Chiral Rabi model with a cross-Kerr term: lowest level of a sector

A doublet (σz = ±1, σ₊ = σ₋† = |↑⟩⟨↓|) couples to untruncated oscillators a and b. In units of a's quantum,
H = a†a + b†b + 0.05a†a b†b + 0.8(aσ₊ + a†σ₋) + 0.8(b†σ₊ + bσ₋).
Enclose the lowest energy E among the states that H connects to |0,0,↓⟩ (no quanta in a, none in b).

Bounds are rounded outwards (lower ones down, upper ones up). Gaps, misses and percentage errors come from the printed numbers.

aσ₊ annihilates |0,0,↓⟩, and b†σ₊ and a†σ₋ alternately generate |0,0,↓⟩, |0,1,↑⟩, |1,1,↓⟩, |1,2,↑⟩, |2,2,↓⟩, …. In this chain d(n) = ⟨n|H|n⟩ and β(n) = ⟨n−1|H|n⟩², counting sites from 0.
|j,j,↓⟩: d(2j) = j + j + 0.05j² = 0.05j² + 2j, β(2j) = 0.64j.
|j,j+1,↑⟩: d(2j+1) = j + (j+1) + 0.05j(j+1) = 0.05j² + 2.05j + 1, β(2j+1) = 0.64(j+1).
Thus d = 0, 1, 2.05, 3.1, 4.2, 5.3, 6.45, 7.6, … and β = 0, 0.64, 0.64, 1.28, 1.28, 1.92, 1.92, 2.56, ….

For any weight q > 0, a link can lower the energy by at most qψ(n)² + (β/q)ψ(n−1)², by a completed square. So H ≥ diag R, with R(n) = d(n) − q(n) − β(n+1)/q(n+1) and q(0) = 0. The weights q(2j) = 2j and q(2j+1) = 1.25(j+1) give
R(2j) = 0.05j² + 2j − 2j − 0.512 = 0.05j² − 0.512,
R(2j+1) = 0.05j² + 2.05j + 1 − 1.25(j+1) − 0.32 = 0.05j² + 0.8j − 0.57.
So R = −0.512, −0.57, −0.462, 0.28, −0.312, … and E ≥ R(1) = −0.57.

Now keep sites 0 to 4 exact. For the tail, q(2j) = 1.6j and q(2j+1) = 1.6(j+1) give
R(2j) = 0.05j² + 2j − 1.6j − 0.4 = 0.05j² + 0.4j − 0.4,
R(2j+1) = 0.05j² + 2.05j + 1 − 1.6(j+1) − 0.4 = 0.05j² + 0.45j − 1.
Beyond site 4, R(n) ≥ R(5) = 0.1 ≥ x = −0.522, so there the pivots of H − x, eliminated inwards by p(n) = d(n) − x − β(n+1)/p(n+1), are at least q(n). From q(5) = 4.8, rounding down:
p(4): 4.722 − 1.92/4.8 → 4.322
p(3): 3.622 − 1.28/4.322 → 3.325
p(2): 2.572 − 1.28/3.325 → 2.187
p(1): 1.522 − 0.64/2.187 → 1.229
p(0): 0.522 − 0.64/1.229 → 0.001
All are positive, so E ≥ −0.522. The state ψ = (50, −33, 12, −4, 1) has Σψ² = 3750 and Σdψ² = 1089 + 295.2 + 49.6 + 4.2 = 1438, and the links subtract 2(1650√0.64 + 396√0.64 + 48√1.28 + 4√1.28) ≥ 3391.2, so ⟨H⟩ ≤ (1438 − 3391.2)/3750 ≤ −0.52.

The coupling lowers the level by S = d(0) − E ≈ 0.521. Each row is a separate certificate, whose pivots keep more digits than the worked ones.
last site kept | lower (pivots) | upper (chain cut there) | gap/S | time
1 | −0.56 | −0.44 | 0.23 | 4 ms
2 | −0.522 | −0.508 | 0.027 | 3 ms
3 | −0.5216 | −0.5198 | 0.0035 | 3 ms
4 | −0.52106 | −0.52094 | 2.3e-4 | 3 ms
6 | −0.52103486 | −0.52103454 | 6.1e-7 | 3 ms
7 | −0.521034801 | −0.521034787 | 2.7e-8 | 3 ms

The bound −0.57 misses by 9.4% of S, of which 95.9% is ⟨R⟩ − R(1) and 4.1% the dropped squares. Uncertified, ⟨a†a⟩ ≈ 0.0432, ⟨b†b⟩ ≈ 0.333 and ⟨σz⟩ ≈ −0.421.

Second-order perturbation theory about site 0 gives 0 − 0.64/1 ≈ −0.640, which is too low by 23% of S. Fourth order adds (0.64/1²)(0.64/1 − 0.64/2.05) ≈ 0.210, and the sum, −0.430, is too high by 17% of S.

With the couplings scaled by λ, new round weights, and the miss and S taken from each row's upper bound:
λ | bound from the least R | E | its miss/S
0.25 | −0.040000 | [−0.039222, −0.039221] | 2.0%
0.5 | −0.1600 | [−0.1492, −0.1491] | 7.3%
1.5 | −1.152 | [−1.033, −1.032] | 12%
2 | −1.880 | [−1.659, −1.658] | 13%
3 | −3.600 | [−3.256, −3.255] | 11%